Entropy of the five-colouring problem on a two-dimensional net with coordination 4, 5 and 7

The infinite net has sites A, B, C and D in each cell (x,y). The bonds are A–A(0,1), A–B, A–D, A–D(0,−1), B–B(0,1), B–D, C–C(0,1), C–D, C–D(−1,0), D–D(0,1) and their translates, where a bare letter means cell 0. Each site has one of the colours a, b, c, d, e, and δᵢⱼ is 1 for equal colours and 0 otherwise. The Boltzmann weight has a factor (1 − δᵢⱼ) for each bond. Z sums these weights on a box of N sites with free boundaries. Bound p = lim (ln Z)/N, the entropy per site.

Bounds are rounded outwards (lower ones down, upper ones up). Gaps and percentages come from the printed numbers.

Label sublattices by y mod 2, and give the states a, b, c, d, e independent probabilities (0, 0, 0, 0, 1) on A₀; (0, 0, 0, 1, 0) on A₁; (0, 0, 1/2, 1/2, 0) on B₀ and C₀; (1/3, 1/3, 0, 0, 1/3) on B₁ and C₁; (1/2, 1/2, 0, 0, 0) on D₀; (0, 0, 1, 0, 0) on D₁, which breaks no exclusion. No state has an entropy above p, so p ≥ 0.5345.

Order the sites by y, then x, then letter, and write the weight as a product of one factor W per site, which depends on that site and on a few earlier ones, its shield. Summing over the last site turns its W into a number R(shield), and so on backwards, so each site multiplies Z by between min R and max R. Moving a positive factor from some sites in one W to their translates in another leaves p unchanged, and can make R more even. Each site is numbered 0, and its shield 1, 2, … is the first k of its list, but always includes those before the semicolon, with which it interacts.
A: D(0,−1), A(0,−1); B(0,−1), D(−1,0), C(1,−1), C(0,−1), D(1,−1), A(1,−1)
B: A, B(0,−1); D(0,−1), D(−1,0), C(1,−1), C(0,−1), D(1,−1), A(1,−1)
C: D(−1,0), C(0,−1); A, B, D(0,−1), C(1,−1), A(−1,0), D(1,−1)
D: C, B, A, D(0,−1); C(1,−1), D(1,−1), D(−1,0), A(1,−1)
Shield states are listed up to permuting the colours. States that break an exclusion within the shield cannot occur, and are left out.

With nothing moved, only the sites that interact with site 0 matter.
A: With the exclusion already obeyed on 1–2, W = (1 − δ₀₁)(1 − δ₀₂), and R = 3 always.
B: W = (1 − δ₀₁)(1 − δ₀₂), so R(aa) = 4, R(ab) = 3.
C: W = (1 − δ₀₁)(1 − δ₀₂), so R(aa) = 4, R(ab) = 3.
D: With the exclusion already obeyed on 2–3 and 3–4, W = (1 − δ₀₁)(1 − δ₀₂)(1 − δ₀₃)(1 − δ₀₄), so R(aaba) = R(abab) = 3, R(abcd) = 1, and otherwise R = 2.
Hence 3 × 3 × 3 × 1 ≤ e^(4p) ≤ 3 × 4 × 4 × 3, and 0.823 ≤ p ≤ 1.243.

At k = 3, move factors from 1,2 of B to 0,3 of A and 2,4 of D to 0,3 of B.
A: With the exclusion already obeyed on 1–2, 1–3 and 2–3, W = (1 − δ₀₁)(1 − δ₀₂) · (4/3)^δ₀₃, and R = 4/3 + 2 = 10/3 always.
B: With the exclusion already obeyed on 1–3 and 2–3, W = (1 − δ₀₁)(1 − δ₀₂) · (3/4)^δ₁₂ · (3/2)^δ₀₃, so R(aab) = 9/8 + 3×3/4 = 27/8, R(abc) = 3/2 + 2 = 7/2.
C: W = (1 − δ₀₁)(1 − δ₀₂), so R(aaa) = R(aab) = 4, R(aba) = R(abb) = R(abc) = 3.
D: With the exclusion already obeyed on 2–3 and 3–4, W = (1 − δ₀₁)(1 − δ₀₂)(1 − δ₀₃)(1 − δ₀₄) · (2/3)^δ₂₄, so R(abcb) = 2×2/3 = 4/3, R(abcd) = 1, and otherwise R = 2.
Hence 10/3 × 27/8 × 3 × 1 ≤ e^(4p) ≤ 10/3 × 7/2 × 4 × 2, and 0.879 ≤ p ≤ 1.135.

At k = 5, move factors from 1,2 of B to 0,3 of A; 1,4 of C to 4,0 of B; 1,2 of C to 0,5 of D; 2,4 of D to 0,3 of B; 1,2 of D to 0,4 of C; 1,3 of D to 0,3 of C and 1,4 of D to 0,5 of C.
A: With the exclusion already obeyed on 1–2, 1–3, 2–3 and 1–5, W = (1 − δ₀₁)(1 − δ₀₂) · (9/7)^δ₀₃, and R = 9/7 + 2 = 23/7 always.
B: With the exclusion already obeyed on 1–3, 2–3 and 3–5, W = (1 − δ₀₁)(1 − δ₀₂) · (7/9)^δ₁₂ · (7/8)^δ₀₄ · (10/7)^δ₀₃, so R(aabaa) = R(aabac) = 10/9 + 3×7/9 = 31/9, R(aabba) = R(aabbc) = 35/36 + 3×7/9 = 119/36, R(aabca) = R(aabcc) = R(aabcd) = 10/9 + 49/72 + 2×7/9 = 241/72, R(abcca) = R(abccb) = R(abccd) = 5/4 + 2 = 13/4, R(abcda) = R(abcdb) = R(abcdd) = R(abcde) = 10/7 + 7/8 + 1 = 185/56, and otherwise R = 24/7.
C: With the exclusion already obeyed on 3–4, 2–5 and 3–5, W = (1 − δ₀₁)(1 − δ₀₂) · (8/7)^δ₁₄ · (4/5)^δ₁₂ · (10/7)^(δ₀₃ + δ₀₄ + δ₀₅), so R(aaabb) = 988/245, R(aaabc) = 136/35, R(aabac) = 1088/245, R(aabcc) = 1072/245, R(aabcd) = 148/35, R(abacc) = R(abbcc) = 198/49, R(abacd) = R(abbcd) = R(abcbd) = R(abcda) = 27/7, R(abbac) = R(abcaa) = 192/49, R(abcad) = 216/49, R(abcdd) = 10/7 + 100/49 + 1 = 219/49, R(abcde) = 30/7, and otherwise R = 24/7.
D: With the exclusion already obeyed on 2–3, 3–4 and 4–5, W = (1 − δ₀₁)(1 − δ₀₂)(1 − δ₀₃)(1 − δ₀₄) · (5/4)^δ₀₅ · (7/10)^(δ₁₂ + δ₁₃ + δ₁₄ + δ₂₄), so R(aabab) = 1.029, R(aabac) = 1.115, R(aabcd) = R(abacd) = R(abcad) = R(abcbd) = 1.575, R(ababa) = 1.470, R(ababc) = 0.613 + 2×0.490 = 1.593, R(abcda) = R(abcdb) = R(abcdc) = 1.000, R(abcde) = 1.250, and otherwise R = 1.400.
Hence, rounding outwards, 23/7 × 13/4 × 24/7 × 1.000 ≤ e^(4p) ≤ 23/7 × 31/9 × 219/49 × 1.593, and 0.900 ≤ p ≤ 1.098.

Next, arbitrary moved factors are optimized for each side separately, the lower one by a local search. The upper bound is then the Markov entropy decomposition, which replaces the entropy per site by that of a site given its shield. Gaps are relative to Δ ≈ 1.03, the midpoint of the best bounds.
k | shield states | p ≥ | p ≤ | gap/Δ | time
2 | 12 | 0.823 | 1.243 | 41% | 0.09 s
3 | 15 | 0.915 | 1.131 | 21% | 0.08 s
4 | 28 | 0.937 | 1.131 | 19% | 0.08 s
5 | 73 | 0.957 | 1.058 | 9.8% | 0.09 s
6 | 244 | 1.012 | 1.042 | 2.9% | 0.1 s
7 | 886 | 1.017 | 1.038 | 2.0% | 0.4 s
8 | 3,370 | 1.019 | 1.035 | 1.6% | 8 s

The Bethe approximation, 1.0516, lies 1.6% of Δ above the best upper bound. At k = 6, the upper bound is 1.243 with nothing moved, no better with one-site factors, 1.073 with pairs, 1.053 with triples and 1.042 with four-site factors, as with all factors.